Quantum bond vibrations in a C₂₅H₁₅⁻ skeleton with six six-membered rings

In a Su–Schrieffer–Heeger model without Coulomb terms, 26 π electrons in all, each of spin ½, move on 25 carbon atoms, bonded along 1–2–3–4–5–6–7–8–9–10–11–12–13–14–1, 3–12, 6–11, 7–18–19–20–21–22–23–24–25–16–17–18, 8–15–16, 17–22. The one-electron matrix h has −t on each of the 30 bonds, and each t is the coordinate of its own untruncated oscillator, with the potential (t − 1)²/κ and the quantum ω. In units of an unstrained bond's hopping, κ = 0.6 and ω = 0.1. Enclose the ground energy E, counted from the free oscillators' zero-point energy.

Bounds are rounded outwards (lower ones down, upper ones up), and both terms of a bond's energy are rounded so as to lower it. The tables' gaps come from the printed numbers.

At t = 1, det(x + h) = x(x − 1)(x + 1)(x²² − 29x²⁰ + 361x¹⁸ − 2540x¹⁶ + 11195x¹⁴ − 32356x¹² + 62337x¹⁰ − 79666x⁸ + 65768x⁶ − 33125x⁴ + 9055x² − 998). The occupied Hückel levels are −2.580, −2.360, −2.020, −1.767, −1.596, −1.506, −1.255, −1.175, −1.000, −0.904, −0.821, −0.552, 0, which before rounding give −35.075. A Lewis structure that doubles 2–3, 4–5, 6–7, 8–15, 9–10, 11–12, 13–14, 16–25, 17–22, 18–19, 20–21, 23–24, at t = 1.6, gives E ≤ −12·2.6 = −31.2.

At any geometry the electrons' energy is at least −tr|X| + μ, with X = h − μ, and tr|X| ≤ tr(A + XA⁻¹X)/2 for every matrix A > 0. That is quadratic in the t's, so H lies above a set of softened harmonic oscillators. For μ = 0 and a diagonal A, each atom adds −A/2. A bond gains −ct², with c the mean of 1/A on its two atoms, and its ground energy is −c/(1 − κc) + (ω/2)(√(1 − κc) − 1).
A = 2.2, as in McClelland's bound, gives E ≥ −25·1.1 − 30(0.625 + 0.0074) = −46.472. Better, take A = 2 on the 15 atoms with two bonds and 2.4 on the ten atoms with three bonds:
nine bonds of type 2–2: c = 1/2, 1 − κc = 7/10, energy −0.7143 − 0.0082
twelve bonds of type 2–3: c = 11/24, 1 − κc = 29/40, energy −0.6322 − 0.0075
nine bonds of type 3–3: c = 5/12, 1 − κc = 3/4, energy −0.5556 − 0.0067
So E ≥ −(15·2 + 10·2.4)/2 − 9·0.7225 − 12·0.6397 − 9·0.5623 = −46.2396.

From above, relaxing the bonds to t = 1 + κp, with p the bond order, moves the levels to −3.43, −3.17, −2.73, −2.41, −2.18, −2.06, −1.70, −1.57, −1.37, −1.26, −1.11, −0.82, 0, at an elastic cost of 6.286. From the unrounded levels, that determinant gives E ≤ −41.348, and mixing in states with one phonon and one electron–hole pair gives E ≤ −41.436 (50 ms). The unrounded levels' HOMO–LUMO gap goes from 0.552 to 0.825. The tables give upper minus lower bound relative to the upper bound's gain over Hückel, here 6.361. The choice A = |X|, with μ at the Fermi level, makes the inequality exact at one geometry. At the relaxed one its diagonal is 1.86, 1.80, 2.14, 1.79, 1.81, 2.10, 2.03, 2.15, 1.78, 1.82, 2.08, 2.11, 1.81, 1.85, 1.66, 2.16, 2.08, 2.12, 1.76, 1.88, 1.75, 2.16, 1.74, 1.88, 1.74. The first two rows are worked above, and each later bound is a separate certificate with a full matrix A.
A | E ≥ | gap
a number | −46.472 | 79%
by number of bonds | −46.2396 | 76%
|X| with every t ≈ 1.35 | −41.826 | 6.1%
|X| at the relaxed geometry | −41.727 | 4.6%
optimized (70 ms) | −41.715 | 4.4%

At the relaxed geometry the comparison potential touches the true one and is convex, so for classical nuclei that geometry is the global minimum (to 10⁻⁶ in energy). The optimized A leaves frequencies of 0.62 to 0.86 times ω. Against the determinant it loses 0.367, 2.4% of that in the potential's minimum and 97.6% in zero-point energy, while the phonon admixture gains 0.088. Uncertified:
bonds | Hückel p | relaxed t | mean t in the lower bound
1–2, 13–14 | 0.71 | 1.43 | 1.43
1–14 | 0.62 | 1.36 | 1.36
2–3 | 0.57 | 1.34 | 1.34
3–4 | 0.51 | 1.29 | 1.29
3–12 | 0.53 | 1.33 | 1.33
4–5 | 0.76 | 1.47 | 1.47
5–6 | 0.52 | 1.30 | 1.30
6–7 | 0.52 | 1.31 | 1.31
6–11 | 0.55 | 1.35 | 1.34
7–8 | 0.53 | 1.33 | 1.32
7–18 | 0.47 | 1.28 | 1.28
8–9 | 0.52 | 1.29 | 1.29
8–15 | 0.58 | 1.35 | 1.35
9–10 | 0.75 | 1.46 | 1.46
10–11 | 0.54 | 1.31 | 1.31
11–12 | 0.48 | 1.28 | 1.28
12–13 | 0.58 | 1.34 | 1.34
15–16 | 0.58 | 1.35 | 1.34
16–17 | 0.50 | 1.30 | 1.30
16–25, 21–22 | 0.55 | 1.33 | 1.33
17–18 | 0.54 | 1.33 | 1.32
17–22 | 0.53 | 1.32 | 1.32
18–19 | 0.59 | 1.36 | 1.35
19–20 | 0.66 | 1.39 | 1.39
20–21 | 0.68 | 1.41 | 1.41
22–23 | 0.55 | 1.33 | 1.32
23–24, 24–25 | 0.67 | 1.40 | 1.40

one change | range of relaxed t | E ≥, relaxed A | E ≥, optimized A | E ≤ | gap
ω = 0.03 | as above | −41.462 | −41.460 | −41.375 | 1.3%
ω = 0.3 | as above | −42.485 | −42.403 | −41.584 | 13%
ω = 0.5 | as above | −43.243 | −43.051 | −41.707 | 20%
ω = 1 | as above | −45.138 | −44.563 | −41.949 | 38%
κ = 0.1 | 1.05 to 1.08 | −36.191 | −36.191 | −36.137 | 5.1%
κ = 0.2 | 1.09 to 1.15 | −37.304 | −37.302 | −37.198 | 4.9%
κ = 0.3 | 1.14 to 1.23 | −38.413 | −38.409 | −38.259 | 4.7%
κ = 1.2 | 1.53 to 1.98 | −48.339 | −48.291 | −47.786 | 4.0%
κ = 1.5 | 1.66 to 2.25 | unstable | −51.579 | −50.964 | 3.9%